A moment hierarchy for Cr₁₀ as a 2×5 grid

All 10 sites are Cr³⁺ (s = 3/2). H = Σ J Sᵢ·Sⱼ over 13 bonds (model values, cm⁻¹):
J = 4 on 1–2, 1–6, 2–3, 2–7, 3–4, 3–8, 4–5, 4–9, 5–10, 6–7, 7–8, 8–9, 9–10
It has 1,048,576 states and 4 site symmetries. Enclose its ground-state energy E₀.

Bounds are rounded outwards (lower ones down, upper ones up). Gaps and percentages come from the printed bounds.

Luttinger–Tisza. As a matrix, J + diag(μ) ⪰ 0 for μ = 8 on {1,5,6,10} and 12 on {2,3,4,7,8,9}. Then H + ½Σ μSᵢ² is a sum of squares, and E₀ ≥ −½Σ μ s(s+1) = −½(4×8×3.75 + 6×12×3.75) ≥ −195.00. With s² instead, unentangled states have ⟨H⟩ ≥ −117.00.

Or split H into solvable pieces and their symmetry images, and add up the minima. S(A) sums the spins on the sites A:
  2 S₂·S(1,3,7) ≥ −2×(3/2)×(9/2 + 1) = −16.5; likewise S₄·S(3,5,9), S₇·S(2,6,8) and S₉·S(4,8,10)
  2 S₃·S(2,4,8) ≥ −2×(3/2)×(9/2 + 1) = −16.5; likewise S₈·S(3,7,9)
  2 S₁·S(2,6) ≥ −2×(3/2)×(3 + 1) = −12; likewise S₅·S(4,10), S₆·S(1,7) and S₁₀·S(5,9)
Pairs in several pieces get their full J: 2×2 = 4 on 1–2, 1–6, 2–3, 2–7, 3–8 (and pairs equivalent by symmetry). So E₀ ≥ −4×16.5 − 2×16.5 − 4×12 = −147. Luttinger–Tisza's optimum would make 2 S₂·S(1,3,7) ≈ −22.5, below its minimum.

From above, couple spins of sizes a and b to c (a ⊗ b → c), step by step. In a coupled state Sᵢ acts as gᵢS(A) (projection theorem), with g = 1 at first. Joining A to B adds the energy K times the product S(A)·S(B), where K = Σ J gᵢgⱼ over the bonds between them:
  Align S(1,7) to 3: g = 1/2.
  Align S(4,10) to 3: g = 1/2.
  S(4,10) with S₅, 3 ⊗ 3/2 → 3/2: product (3.75 − 12 − 3.75)/2 = −6, K = 2×4×(1/2) = 4, energy −24; g scales by (12 − 6)/3.75 = 8/5 and −3/5.
  S(4,5,10) with S₈, 3/2 ⊗ 3/2 → 3: product (12 − 3.75 − 3.75)/2 = 2.25, K = 0, energy 0; g scales by 1/2 and 1/2.
  S(1,7) with S₆, 3 ⊗ 3/2 → 3/2: product (3.75 − 12 − 3.75)/2 = −6, K = 2×4×(1/2) = 4, energy −24; g scales by (12 − 6)/3.75 = 8/5 and −3/5.
  S(1,6,7) with S₃, 3/2 ⊗ 3/2 → 3: product (12 − 3.75 − 3.75)/2 = 2.25, K = 0, energy 0; g scales by 1/2 and 1/2.
  S(1,3,6,7) with S₂, 3 ⊗ 3/2 → 3/2: product (3.75 − 12 − 3.75)/2 = −6, K = 2×4×(2/5) + 4×(1/2) = 5.2, energy −31.2; g scales by (12 − 6)/3.75 = 8/5 and −3/5.
  S(1,2,3,6,7) with S₉, 3/2 ⊗ 3/2 → 3: product (12 − 3.75 − 3.75)/2 = 2.25, K = 0, energy 0; g scales by 1/2 and 1/2.
  S(1,2,3,6,7,9) with S(4,5,8,10), 3 ⊗ 3 → 0: product (0 − 12 − 12)/2 = −12, K = 4×(2/5)×(2/5) + 3×4×(2/5)×(1/2) + 4×(8/25)×(1/2) + 4×(1/2)×(1/2) = 4.68, energy −56.16.
So E₀ ≤ −2×24 − 31.2 − 56.16 = −135.36, with S = 0.

Matrix-product states of spin 0 keeping 10, 30 and 90 multiplets (0.7 s) certify E₀ ≤ −141.830, −141.837 and −141.837. From below, minimize ⟨H⟩ over moments that obey ⟨O†O⟩ ≥ 0 for O in a growing span of operators, and two commutator conditions that any ground state meets. Quadratics are Sᵢ·Sⱼ, Sᵢ×Sⱼ and the symmetric traceless tensors SᵢᵃSⱼᵇ (also with i = j). Gaps are relative to the best trial energy, −141.837:
  the identity and the 10 spins, which is Luttinger–Tisza with the best μ (15 moments, <0.1 s): E₀ ≥ −195.00, gap 37%
  + quadratics on the 13 bonds (116 moments, <0.1 s): E₀ ≥ −143.44, gap 1.1%
  + quadratics on 27 pairs within distance 2 (239 moments, 0.1 s): E₀ ≥ −142.49, gap 0.46%
  + quadratics on all 45 pairs (300 moments, 0.3 s): E₀ ≥ −142.25, gap 0.29%
  + ⟨[H, Sᵢ·Sⱼ×Sₖ]⟩ = 0 (300 moments, 0.2 s): E₀ ≥ −142.16, gap 0.23%
  + ⟨[O†, [H, O]]⟩ ≥ 0 (300 moments, 0.9 s): E₀ ≥ −142.07, gap 0.16%
  + Sᵢ(Sⱼ·Sₖ) and Sᵢ·Sⱼ×Sₖ on connected sites (1096 moments, 2 s): E₀ ≥ −141.860, gap 0.016%
So −14.1860 ≤ E₀/10 ≤ −14.1837. Entanglement gains at least −117 + 141.837 = 24.837 cm⁻¹, and the enclosure's width, 0.023, is 0.093% of that.

The quadratics gain 52.75 in reaching −142.25. That bound falls to −145.81 (7% of the gain lost) without Sᵢ·Sⱼ, falls to −169.53 (52% of the gain lost) without Sᵢ×Sⱼ and barely changes without the tensors.

Uncertified mean ⟨Sᵢ·Sⱼ⟩ in the last relaxation (trial state in brackets), for 29 of the 45 pairs:
  distance 1: −2.76 (−2.76) on 4 pairs like 1–2, −3.05 (−3.05) on 2 pairs like 1–6, −2.57 (−2.57) on 4 pairs like 2–3, −2.66 (−2.66) on 2 pairs like 2–7, −2.72 (−2.72) on 3–8
  distance 2: 1.94 (1.94) on 4 pairs like 1–3, 2.19 (2.19) on 4 pairs like 1–7
  distance 3: −1.69 (−1.70) on 4 pairs like 1–4
  distance 4: 1.53 (1.54) on 2 pairs like 1–5
  distance 5: −1.58 (−1.58) on 2 pairs like 1–10
The pieces' gap of 3.6% arises as the trial state's unrounded correlations give 2 S₂·S(1,3,7) ≈ −15.98 against −16.5, 2 S₃·S(2,4,8) ≈ −15.71 against −16.5 and 2 S₁·S(2,6) ≈ −11.62 against −12.

With ⟨H⟩ at most the trial energy, quadratics and commutators certify that in any ground state ⟨Sᵢ·Sⱼ⟩, averaged over the 4 pairs like 2–3, is in [−2.61, −2.52], below the unentangled limit −2.25. Likewise S(S+1) ≤ 0.3, so the total spin is 0. As no loop is frustrated, Lieb–Mattis agrees.